The one-dimensional soft-Coulomb model of [Li–H–H–He]³⁺

Four electrons on a continuous line repel by w(r) = 1/√(r² + 0.25), in atomic units. Fixed nuclei of charges 3, 1, 1 and 2 at x = −4.5, −1.5, 1.5 and 4.5 attract each with v(x) = −3/√((x + 4.5)² + 0.25) − 1/√((x + 1.5)² + 0.25) − 1/√((x − 1.5)² + 0.25) − 2/√((x − 4.5)² + 0.25). E is the lowest singlet, and E′ the lowest triplet. Nuclear repulsion is not included.

Bounds, including those on v, orbital energies and Onsager's cost, are rounded outwards (lower ones down, upper ones up). Gaps and the percentage recovered come from the printed numbers.

Cutting the line at ±10 with Neumann conditions can only lower E, and v ≥ −0.886 outside. With one, two, three or four electrons out there, their repulsion dropped and the rest bounded as below, the energy is at least −11.917 − 0.886 = −12.803, −8.601 − 2 × 0.886 = −10.373, −5.009 − 3 × 0.886 = −7.667 or −4 × 0.886 = −3.544. So a lower bound for |x| < 10 holds on the whole line, up to −12.803.

At the nuclei, v(−4.5) = −6 − 1/√9.25 − 1/√36.25 − 2/√81.25 = −6.717, v(−1.5) = −3/√9.25 − 2 − 1/√9.25 − 2/√36.25 = −3.647, v(1.5) = −3/√36.25 − 1/√9.25 − 2 − 2/√9.25 = −3.485 and v(4.5) = −3/√81.25 − 1/√36.25 − 1/√9.25 − 4 = −4.828. Inside the cuts, orbitals 1 to 7 have energies of at least −5.009, −3.530, −3.020, −2.749, −2.618, −2.037, −1.847. Dropping w gives E ≥ −2 × 5.009 − 2 × 3.530 = −17.078.

Onsager: w is positive definite, so the four electrons with countercharges 1.5, 0.3, 0.4 and 1 at −4.5, −1.5, 1.5 and 4.5 have energy ≥ 0, self-terms included. In place of their repulsion, v becomes −1.5/√((x + 4.5)² + 0.25) − 0.7/√((x + 1.5)² + 0.25) − 0.6/√((x − 1.5)² + 0.25) − 1/√((x − 4.5)² + 0.25), at a cost of ½(4 + 1.5² + 0.3² + 0.4² + 1²)w(0) + 0.97w(3) + 0.9w(6) + 1.5w(9) ≤ 8.135. The new levels inside the cuts give E ≥ −2 × 2.371 − 2 × 1.709 − 8.135 = −16.295, recovering 26% of w's effect (about 3.06).

A preliminary trial state gives E ≤ −14. Bazley's inequality w ≥ P[P(w + c)⁻¹P]⁻¹P − c holds for any projection P and shift c > 0. If P keeps the orbital products with energy under the cutoff −14 + 6c, all others stay at or above −14, and a finite matrix gives the bound. Projected singly, the pairs in the orbitals (1,1,2,2), even or odd under exchange, would trade means for harmonic means:
pair | number | ⟨w⟩ | 1/⟨1/(w + 0.1)⟩ − 0.1
(1,1) even | 1 | 1.459 | 1.315
(1,2) odd | 3 | 0.113 − 1×10⁻⁸ ≈ 0.113 | 0.113
(1,2) even | 1 | 0.113 + 1×10⁻⁸ ≈ 0.113 | 0.113
(2,2) even | 1 | 1.359 | 1.175
First order is about −17.078 + 1.459 + 3 × 0.113 + 0.113 + 1.359 ≈ −13.808. The cutoff −13.4 keeps 67 singlets and gives −14.128. The best trial state's main configurations in the first eight orbitals have these uncertified weights.
orbitals | energy | in that matrix's lowest state | in the best trial state
(1,1,2,4) | −2 × 5.009 − 3.530 − 2.749 = −16.297 | 0.3697 | 0.4300
(1,1,2,2) | −2 × 5.009 − 2 × 3.530 = −17.078 | 0.4514 | 0.3353
(1,1,2,3) | −2 × 5.009 − 3.530 − 3.020 = −16.568 | 0.1442 | 0.1913
(1,1,2,5) | −2 × 5.009 − 3.530 − 2.618 = −16.166 | 0.0182 | 0.0152
(1,1,2,6) | −2 × 5.009 − 3.530 − 2.037 = −15.585 | 0.0039 | 0.0052
(1,1,4,4) | −2 × 5.009 − 2 × 2.749 = −15.516 | 0.0016 | 0.0018
(1,2,4,7) | −5.009 − 3.530 − 2.749 − 1.847 = −13.135 | left out | 0.0015
all others | – | 0.0110 | 0.0197

Rayleigh–Ritz with walls at ±10 gives upper bounds, and gaps are relative to w's effect, 3.06.
c | cutoff | Neumann states | lower | upper | gap | time
0.1 | −13.4 | 67 | −14.13 | −13.98 | 4.9% | 0.22 s
0.3 | −12.2 | 175 | −14.082 | −14.004 | 2.5% | 0.33 s
0.7 | −9.8 | 792 | −14.046 | −14.016 | 0.98% | 0.98 s
With fewer states, Neumann cuts at ±5 give −15.505 inside but only −20.203 outside, and walls there give −11.643. Neumann cuts at ±7 give −14.060 inside and −13.567 outside, and walls there give −14.010. Altogether −14.046 ≤ E ≤ −14.016.

The same method encloses the other state.
state | bound without w (inside the cuts) | main orbitals and weight | lower | upper | minus E
lowest triplet | −16.568 | (1,1,2,4), 56% | −14.006 | −13.979 | [0.010, 0.067]

Moving the four nuclei gives:
spacings | nuclear repulsion | that plus E | E′ − E (≥ 0 by Lieb–Mattis)
2, 2, 2 | 6w(2) + 5w(4) + 6w(6) = 5.1473 | [−10.542, −10.516] | [0.098, 0.161]
2.5, 2.5, 2.5 | 6w(2.5) + 5w(5) + 6w(7.5) = 4.1467 | [−10.555, −10.528] | [0.028, 0.096]
3, 3, 3 | 6w(3) + 5w(6) + 6w(9) = 3.4689 | [−10.578, −10.547] | [0.010, 0.067]
3.5, 3.5, 3.5 | 6w(3.5) + 5w(7) + 6w(10.5) = 2.9803 | [−10.618, −10.570] | [0, 0.073]
4.5, 4.5, 4.5 | 6w(4.5) + 5w(9) + 6w(13.5) = 2.3240 | [−10.697, −10.639] | [0, 0.089]